Frustrating spins 1/2 and 1 on a triangle of triangles

Sites 1, 4, 7 have spin s = 1; sites 2, 3, 5, 6, 8, 9 have spin s = 1/2. H = Σ J Sᵢ·Sⱼ over 12 bonds:
J = 4 on 1–9, 2–3, 3–4, 5–6, 6–7, 8–9
J = 3 on 1–3, 4–6, 7–9
J = x on 1–2, 4–5, 7–8
As x rises from 0, bound the first point x* at which the ground state's total spin changes.

Bounds are rounded outwards (lower ones down, upper ones up), and the intercepts and slopes of the states' lines are rounded up. Percentages come from the printed bounds.

Write H = A + xB. For x ≤ 0, Lieb–Mattis applies to the sublattices {1,2,4,5,7,8} and {3,6,9}, of spins 3×1 + 3×1/2 = 9/2 and 3×1/2 = 3/2, so S = 3. Let E be the lowest energy with S = 3, and F that of the other 6 sectors. Certified diagonalization (<0.1 s) gives, at x = 0:
S | multiplets | energy ≥ | slope ⟨B⟩ ≤
0 | 43 | −14.562 | 0.015
1 | 102 | −15.582 | −0.123
2 | 105 | −17.199 | 0.508
3 | 69 | −18.695 | 1.391
4 | 30 | −9.622 | 1.434
5 | 8 | 1.293 | 1.469
6 | 1 | 13.499 | 1.501

Split B into solvable pieces:
  S₁·S₂ ≥ −(1/2)×(1 + 1) = −1; likewise S₄·S₅ and S₇·S₈
So B ≥ −3×1 = −3. By Weyl, F ≥ −17.199 − 3x while E's state at x = 0 gives E ≤ −18.694 + 1.391x, so x* ≥ 1.495/4.391 ≥ 0.340.

E and F are concave, so they lie above their chords and below their states' lines ⟨A⟩ + x⟨B⟩. The spin holds while one of E's lines is under F's chords, and has changed once one of F's lines is under E's chords. A coarse scan first finds the spin changed at x = 1.5, so start there.
x = 1.5: E ≥ −16.647 with line −18.647 + 1.335x, and F ≥ −17.066 (S = 1) with line −14.87 − 1.462x.
  −18.647 + 1.335x minus F's chord is −1.448 at 0 and 0.4215 at 1.5, so x* ≥ 1.5×1.448/1.8695 ≥ 1.16.
  −14.87 − 1.462x minus E's chord is 3.825 at 0 and −0.416 at 1.5, so x* ≤ 1.5×3.825/4.241 ≤ 1.36.
x = 1.3: E ≥ −16.915 with line −18.661 + 1.344x, and F ≥ −16.981 (S = 2) with line −16.905 − 0.057x.
  −18.661 + 1.344x minus F's chord is −1.462 at 0 and 0.0672 at 1.3, so x* ≥ 1.3×1.462/1.5292 ≥ 1.242.
  −16.905 − 0.057x minus E's chord is 1.79 at 0 and −0.0641 at 1.3, so x* ≤ 1.3×1.79/1.8541 ≤ 1.256.
x = 1.25: E ≥ −16.9817 with line −18.6644 + 1.3463x, and F ≥ −16.9777 (S = 2) with line −16.9196 − 0.0464x.
  [0, 1.25] is safe: at worst, at 1.25, −16.981 < −16.978.
  −18.6644 + 1.3463x minus F's chord is −0.003825 at 1.25 and 0.06679 at 1.3, so x* ≥ 1.25 + 0.05×0.003825/0.070615 ≥ 1.2527.
  −16.9196 − 0.0464x minus E's chord is 0.0041 at 1.25 and −0.06492 at 1.3, so x* ≤ 1.25 + 0.05×0.0041/0.06902 ≤ 1.2530.

So 1.2527 ≤ x* ≤ 1.2530. The width is 0.024% of the lower end, and Weyl's bound reached 27% of that end. To first order in x, S = 2 would cross at (−17.199 + 18.695)/(1.391 − 0.508) ≈ 1.69. Classical spins start to cant near 1.20. Further diagonalization finds a ground state with S = 2 at x = 1.26; S = 1 at x = 1.5; S = 0 at x = 3, 4.5, 6, 9, 15 and 30.